Spectral gap of a quantum graph with nine vertices and 15 wires

The wires are AB, AD, AI, BC, CG, DH, EF, EH, FG, GH of length 1; BE, BH, CE, DF, EG of length 2. The Hamiltonian is −d²/dx², with ψ continuous and outgoing slopes that add up to zero at each vertex, so λ₁ = 0. Bound the gap λ₂. Which wire's length matters most?

Bounds are rounded outwards (lower ones down, upper ones up). Percentages and ratios come from the printed bounds.

Cutting AI disconnects the graph, so rearrangement compares it only with an interval of the same length 20 (Nicaise): λ₂ ≥ π²/400 ≥ 0.0246.

From above, take ψ linear on each wire, with A = 6, B = 2, C = −1, D = 3, E = −2, F = −2, G = −2, H = 0, I = 8.

wire | ℓ | ∫ψ′² | ∫ψ | ∫ψ²
AB | 1 | 16 | 4 | 52/3
AD | 1 | 9 | 9/2 | 21
AI | 1 | 4 | 7 | 148/3
BC | 1 | 9 | 1/2 | 1
BE | 2 | 8 | 0 | 8/3
BH | 2 | 2 | 2 | 8/3
CE | 2 | 1/2 | −3 | 14/3
CG | 1 | 1 | −3/2 | 7/3
DF | 2 | 25/2 | 1 | 14/3
DH | 1 | 9 | 3/2 | 3
EF | 1 | 0 | −2 | 4
EG | 2 | 0 | −4 | 8
EH | 1 | 4 | −1 | 4/3
FG | 1 | 0 | −2 | 4
GH | 1 | 4 | −1 | 4/3
all | 20 | 79 | 6 | 382/3

With its mean removed, λ₂ ≤ 79/(382/3 − 6²/20) = 1185/1883 ≤ 0.6294.

On all such functions, ∫ψ′² − 0.6∫ψ² has the diagonal (2.4, 1.8, 1.7, 1.7, 1.9, 1.7, 2.5, 2.5, 0.8) and the off-diagonals −1.1 for ℓ = 1 and −0.7 for ℓ = 2. Of its pivots 2.40, 1.30, 0.766, 0.761, −1.97, 3.12, 5.16, 4.13, 0.050, one is negative, so these functions' gap exceeds 0.6. The rest of a general ψ vanishes at the vertices, adds its energy without a cross term, and costs at least π²/4. By Cauchy–Schwarz, 1/λ₂ ≤ 1/0.6 + 4/π², so λ₂ ≥ 0.4826. Dividing the wires into equal elements, the same two arguments give:

length | nodes | lower | upper | width/upper | time
1 | 14 | 0.573 | 0.609 | 5.9% | 1 ms
1/2 | 34 | 0.5787 | 0.5874 | 1.5% | 2 ms
1/4 | 74 | 0.5799 | 0.5821 | 0.38% | 4 ms
1/8 | 154 | 0.58018 | 0.58073 | 0.095% | 10 ms

On a wire of length ℓ, a solution of energy k² is fixed by its end values, which allows an exact count. The number of levels below k² is Σ⌊kℓ/π⌋ plus the number of negative Gaussian pivots of the vertex matrix with diagonal Σ cot kℓ and off-diagonals −1/sin kℓ.

Here every kℓ is below π, so only the pivots count.

k | pivots, A to I | count
0.76176 | 3.15, 1.52, 0.767, 0.660, −9.79, 2.75, 5.37, 4.88, 1.8×10⁻⁵ | 1
0.76177 | 3.15, 1.52, 0.767, 0.659, −9.80, 2.75, 5.37, 4.88, −2.9×10⁻⁵ | 2

The count alone gives 0.580278 ≤ λ₂ ≤ 0.580294, and its lower bound is 24 times the first one.

Shortening a wire cannot lower λ₂. Here each in turn loses a length of 1/2.

wire | trial ψ at its vertices | new λ₂ ≥ | new λ₂ ≤ | change of midpoint
DF | 3, −2 | 0.60558 | 0.60559 | +4.4%
AB | 6, 2 | 0.67905 | 0.67906 | +17%
BE | 2, −2 | 0.59798 | 0.59799 | +3.1%
AD | 6, 3 | 0.65613 | 0.65614 | +13%
BC | 2, −1 | 0.62008 | 0.62009 | +6.9%
DH | 3, 0 | 0.62022 | 0.62023 | +6.9%
AI | 6, 8 | 0.69044 | 0.69045 | +19%
BH | 2, 0 | 0.58545 | 0.58546 | +0.89%
EH | −2, 0 | 0.60105 | 0.60106 | +3.6%
GH | −2, 0 | 0.60151 | 0.60152 | +3.7%
CE | −1, −2 | 0.59258 | 0.59259 | +2.1%
CG | −1, −2 | 0.59057 | 0.59058 | +1.8%
EF | −2, −2 | 0.59025 | 0.59026 | +1.7%
EG | −2, −2 | 0.59780 | 0.59781 | +3.0%
FG | −2, −2 | 0.59034 | 0.59035 | +1.7%

Among these, the largest rise is 19%, for AI.